Ground-state bootstrap of three planar rotors with gear-like coupling

The angles φⱼ have period 2π, and nⱼ = −i ∂/∂φⱼ has no cut-off. H = n₁² + n₂² + n₃² + V, with
  V = 2 cos φ₁ − 4 cos φ₂ + cos φ₃ − 4 cos(φ₁ + φ₂) − 4 cos(2φ₁ + φ₃) − 4 cos(2φ₂ + φ₃).
Bound the ground energy E₀ on both sides.

Bounds are rounded outwards (lower ones down, upper ones up). Gaps and growth factors come from the printed numbers.

The ground state is invariant under (φ₁, φ₂, φ₃) → (−φ₁, −φ₂, −φ₃). For an angle θ, write i[H, θ] = 2κm with [θ, m] = i, and V′ = i[m, V]. The stationarity of m sin tθ is the recursion 2κt⟨m cos tθ m⟩ = ⟨V′ sin tθ⟩ − ½κt³⟨cos tθ⟩. For instance, at t = 1:
  θ = 2φ₁ + φ₃: κ = 5, m = 0.4n₁ + 0.2n₃, V′ = −0.8 sin φ₁ − 0.2 sin φ₃ + 1.6 sin(φ₁ + φ₂) + 4 sin(2φ₁ + φ₃) + 0.8 sin(2φ₂ + φ₃)
    ⟨m cos θ m⟩ = 0.2 − 0.01⟨cos 2φ₁⟩ − 0.04⟨cos(φ₁ + φ₃)⟩ − 0.25⟨cos(2φ₁ + φ₃)⟩ + 0.08⟨cos(φ₁ − φ₂ + φ₃)⟩ + 0.04⟨cos(3φ₁ + φ₃)⟩ + 0.01⟨cos(2φ₁ + 2φ₃)⟩ + 0.04⟨cos(2φ₁ − 2φ₂)⟩ − 0.08⟨cos(3φ₁ + φ₂ + φ₃)⟩ − 0.2⟨cos(4φ₁ + 2φ₃)⟩ − 0.04⟨cos(2φ₁ + 2φ₂ + 2φ₃)⟩
  θ = φ₁ + φ₂: κ = 2, m = 0.5n₁ + 0.5n₂, V′ = −sin φ₁ + 2 sin φ₂ + 4 sin(φ₁ + φ₂) + 4 sin(2φ₁ + φ₃) + 4 sin(2φ₂ + φ₃)
    ⟨m cos θ m⟩ = 0.5 + 0.25⟨cos φ₁⟩ − 0.125⟨cos φ₂⟩ − 0.25⟨cos(φ₁ + φ₂)⟩ + 0.125⟨cos(2φ₁ + φ₂)⟩ − 0.25⟨cos(φ₁ + 2φ₂)⟩ + 0.5⟨cos(φ₁ − φ₂ + φ₃)⟩ + 0.5⟨cos(φ₁ − φ₂ − φ₃)⟩ − 0.5⟨cos(2φ₁ + 2φ₂)⟩ − 0.5⟨cos(3φ₁ + φ₂ + φ₃)⟩ − 0.5⟨cos(φ₁ + 3φ₂ + φ₃)⟩

For a real periodic F, H is the local energy ε = (H exp F)/exp F plus a positive form in the operators ∂ⱼ − ∂ⱼF. Take
  F = −0.3 cos φ₁ + 0.4 cos φ₂ − 0.5 cos φ₃ + 0.6 cos(φ₁ + φ₂) + 0.4 cos(2φ₁ + φ₃) + 0.4 cos(2φ₂ + φ₃)
  ∂₁F = 0.3 sin φ₁ − 0.6 sin(φ₁ + φ₂) − 0.8 sin(2φ₁ + φ₃)
  ∂₂F = −0.4 sin φ₂ − 0.6 sin(φ₁ + φ₂) − 0.8 sin(2φ₂ + φ₃)
  ∂₃F = 0.5 sin φ₃ − 0.4 sin(2φ₁ + φ₃) − 0.4 sin(2φ₂ + φ₃)
  ε = −1.41 + 1.46 cos φ₁ − 3.42 cos φ₂ + 0.5 cos φ₃ + 0.245 cos 2φ₁ − 2.8 cos(φ₁ + φ₂) + 0.24 cos(φ₁ + φ₃) + 0.28 cos 2φ₂ − 0.32 cos(φ₂ + φ₃) + 0.125 cos 2φ₃ − 0.18 cos(2φ₁ + φ₂) − 2 cos(2φ₁ + φ₃) + 0.24 cos(φ₁ + 2φ₂) − 0.48 cos(φ₁ − φ₂ + φ₃) − 0.48 cos(φ₁ − φ₂ − φ₃) − 2 cos(2φ₂ + φ₃) − 0.24 cos(3φ₁ + φ₃) + 0.36 cos(2φ₁ + 2φ₂) − 0.2 cos(2φ₁ + 2φ₃) − 0.16 cos(2φ₁ − 2φ₂) + 0.32 cos(3φ₂ + φ₃) − 0.2 cos(2φ₂ + 2φ₃) + 0.48 cos(3φ₁ + φ₂ + φ₃) + 0.48 cos(φ₁ + 3φ₂ + φ₃) + 0.4 cos(4φ₁ + 2φ₃) + 0.16 cos(2φ₁ + 2φ₂ + 2φ₃) + 0.4 cos(4φ₂ + 2φ₃)
A sum of squares proves ε ≥ −8.9, so E₀ ≥ −8.9.

At level L, an operator O combines products of up to L of V's exponentials, and of up to L − 1 with one nⱼ. Every state has ⟨O†O⟩ ≥ 0, and the ground state is stationary and has ⟨O†[H, O]⟩ ≥ 0 too. The least and greatest ⟨H⟩ that they allow bound E₀, by exactly checked semidefinite duals. The gap is from the lower bound to the best trial energy, relative to the energy gained from V, −E₀ ≈ 6.83.

L | operators | lower, from ⟨O†O⟩ alone | lower | upper | gap | seconds
1 | 16 | −8.08 | −7.71 | none | 0.13 | 0.1
2 | 110 | −6.918 | −6.870 | −2.31 | 0.0063 | 83

Trial states give E₀ ≤ −6.42 (a product state) and E₀ ≤ −6.827 (all |nⱼ| ≤ 9). With constraints left out at level 2:

restriction | lower | distance from the best trial energy grows by
no product of two exponentials | −7.05 | ×5.2
no new operator uses φ₂ | −6.891 | ×1.5
no new operator uses φ₃ | −6.904 | ×1.8

The constraints bound other means too. The last two columns are uncertified.

mean of | certified at level 2, with ⟨H⟩ ≤ the trial energy | an optimum of ⟨O†O⟩ ≥ 0 at level 1 | product state
cos(φ₁ + φ₂) | [0.568, 0.632] | 0.58 | 0.63
cos(2φ₁ + φ₃) | [0.585, 0.637] | 0.64 | 0.57

The harmonic approximation min V + ½Σω, with min V ≈ −13.973 and ω ≈ 2.32, 5.80, 7.67, gives −6.078, which is provably too high.